Gap of a valence-bond solid of spins 2 and 3/2

An infinite chain repeats the sites A, B, C, D, of spins 2, 3/2, 3/2, 2. H = Σhᵢ has P(7/2) on AB, P(2) + 2P(3) on BC, 2P(7/2) on CD and 2P(2) + P(3) + P(4) on DA, where P(J) projects two neighbours on total spin J. Bound the bulk gap Δ.

All bounds are rounded outwards (lower ones down, upper ones up). The percentage width comes from the printed bounds, as does the percentage after “at least”, which is rounded down.

The ground state Ω has n = 1, 2, 1, 3 spin-½ singlets on AB, BC, CD, DA, which caps J at 5/2, 1, 5/2, 1, and is unique by the AKLT argument. With x = Sᵢ·Sᵢ₊₁:
AB: J = 1/2, 3/2, 5/2, 7/2 has x = −9/2, −3, −1/2, 3, so h = (2x + 9)(x + 3)(2x + 1)/630
BC: J = 0, 1, 2, 3 has x = −15/4, −11/4, −3/4, 9/4, so h = −(4x + 15)(4x + 11)(4x − 17)/1920
CD: J = 1/2, 3/2, 5/2, 7/2 has x = −9/2, −3, −1/2, 3, so h = (2x + 9)(x + 3)(2x + 1)/315
DA: J = 0, 1, 2, 3, 4 has x = −6, −5, −3, 0, 4, so h = (x + 6)(x + 5)(17x² − 75x + 42)/1260

Upper bounds. The single mode ΣuᵢSᵢᶻΩ is orthogonal to Ω. Sᵢᶻ raises a bond's total spin J by at most 1, so the bond costs K|uᵢ − uᵢ₊₁|², with K the product of the top J's probability, the mean squared matrix element and the first penalty. Correlations are ⟨SᵢᶻSⱼᶻ⟩ = (Sᵢ+1)(Sⱼ+1)/3 times −n/(n+2) for each bond between.
bond | J: probability | squared element | K | −n/(n+2)
AB | 1/2: 1/4, 3/2: 2/5, 5/2: 7/20 | 5/2 → 7/2: 8/21 | 2/15 | −1/3
BC | 0: 3/8, 1: 5/8 | 1 → 2: 2/3 | 5/12 | −1/2
CD | 1/2: 1/4, 3/2: 2/5, 5/2: 7/20 | 5/2 → 7/2: 8/21 | 4/15 | −1/3
DA | 0: 2/5, 1: 3/5 | 1 → 2: 7/6 | 7/5 | −3/5
For uᵢ = (−1)ⁱ a cell has energy 133/15 and squared norm 1913/87, so Δ ≤ 3857/9565. Multiplying uᵢ by 1, 2, 1, 0 on A, B, C, D changes these to 397/60 and 2371/116, so Δ ≤ 0.324. Optimizing a plane wave that alters Ω's matrix-product tensors on 1, 2, 3 sites (17, 84, 272 parameters, 0.3 s) gives Δ ≤ 0.293, 0.260, 0.257 at a phase per cell of 0. On 2 sites, waves with Sᶻ = 0, 1, 2 give 0.260, 0.260, 0.742.

On three sites the penalized spins of the two bonds overlap by 6j symbols. The lowest sectors of h₁ + h₂ with several states in which both bonds can be penalized:
sites | total spin | bond spins | overlaps | least nonzero level
ABC | 2 | 7/2 × 2,3 | [[2√35/35,√7/35]] | 175E³ − 700E² + 853E − 308 = 0, E = 0.6577
ABC | 3 | 7/2 × 2,3 | [[√21/7,√70/35]] | 35E³ − 140E² + 156E − 36 = 0, E = 0.3106
ABC | 4 | 7/2 × 2,3 | [[√35/7,√14/7]] | 7E² − 28E + 26 = 0, E = (14 − √14)/7
BCD | 2 | 2,3 × 7/2 | [[2√35/35], [√7/35]] | 175E³ − 875E² + 1356E − 616 = 0, E = 0.8055
BCD | 3 | 2,3 × 7/2 | [[√21/7], [√70/35]] | 35E³ − 175E² + 242E − 72 = 0, E = 0.4082
BCD | 4 | 2,3 × 7/2 | [[√35/7], [√14/7]] | 7E² − 35E + 38 = 0, E = (35 − √161)/14
CDA | 3/2 | 7/2 × 2,3 | [[2√35/35,√7/35]] | 175E³ − 875E² + 1318E − 616 = 0, E = 0.9800
CDA | 5/2 | 7/2 × 2,3,4 | [[6√15/35,3√42/70,√10/70]] | (E − 1)(1225E³ − 6125E² + 7446E − 2352) = 0, E = 0.5032
CDA | 7/2 | 7/2 × 2,3,4 | [[√30/7,√70/14,√6/14]] | 1
CDA | 9/2 | 7/2 × 3,4 | [[√154/14,√42/14]] | 1
DAB | 3/2 | 2,3 × 7/2 | [[2√35/35], [√7/35]] | 175E³ − 700E² + 834E − 308 = 0, E = 0.7852
DAB | 5/2 | 2,3,4 × 7/2 | [[6√15/35], [3√42/70], [√10/70]] | (E − 1)(1225E³ − 4900E² + 4948E − 1176) = 0, E = 0.3459
DAB | 7/2 | 2,3,4 × 7/2 | [[√30/7], [√70/14], [√6/14]] | 1
DAB | 9/2 | 3,4 × 7/2 | [[√154/14], [√42/14]] | 1
Over all sectors, listed or not, the nonzero levels are at least 0.3106 on ABC; 0.4081 on BCD; 0.5032 on CDA; 0.3459 on DAB. As H² ≥ Σ(hᵢ + hᵢ₊₁)² − Σhᵢ², and h² is at most its largest weight times h, H² ≥ γH holds with γ, set by BC, equal to 0.3106 + 0.4081 − 2, which is not positive.

Lower bounds. Let εₘ be the least nonzero level of m consecutive terms with open ends. Terms more than 1 apart commute, so their products are ≥ 0, and ‖h‖ ≤ 2. Squaring the block and adding its translates, as Knabe did, then gives Δ ≥ (mεₘ − 2)/(m − 1), which no length below makes positive. Gosset and Mozgunov's weights j(m + 1 − j) on the terms give (35/32)(ε₅ − 2/7) at m = 5. More flexibly, a semidefinite program makes Σᵢⱼhᵢhⱼ/(m − |i − j|) − γΣhᵢ/m + Y⊗1 − 1⊗Y ≥ 0 on the block, where Y acts on the excited states of m − 1 terms, within each total spin. Over all translates Y cancels and only distant products are missing, so H² ≥ γH and Δ ≥ γ.
m | largest matrix | εₘ ≥ | its total spin and sites | Gosset–Mozgunov | unknowns in Y | γ | seconds
2 | 4 | 0.3106 | 3, ABC | none | 7 | fails (≈ −0.58) | 0.06
3 | 13 | 0.3058 | 1, DABC | none | 94 | 0.136 | 0.3
4 | 52 | 0.2921 | 3, DABCD | none | 1225 | 0.241 | 2
5 | 216 | 0.2978 | 3/2, CDABCD | 0.0132 | – | not run | 0.4

What mattered at m = 4. Each version of that inequality is limited by a worst block state (uncertified), whose products at distance 0, 1, … add up to about the best γ, in units of its energy. With Y = 0 it has 16, 31, 39, 14% of its energy on successive terms, whereas Y forces equal shares, on average over where the block starts.
version | % of its energy in the leading parts of h | products by distance | γ
Y = 0 | AB(7/2): 39, DA(2): 26, CD(7/2): 16, BC(2): 14, the rest: 5 | 1.4286, −1.5566, 0.1501, 0.0028 | 0.0248
no products beyond distance 1 | AB(7/2): 30, BC(2): 25, CD(7/2): 20, DA(2): 20, the rest: 5 | 1.422, −1.478 | none
full | AB(7/2): 39, BC(2): 30, DA(2): 15, CD(7/2): 14, the rest: 2 | 1.292, −1.189, 0.134, 0.005 | 0.241

So 0.241 ≤ Δ ≤ 0.257, a width of 6.2% of the upper bound. The bound from the best explicit u above is too high by at least 26%.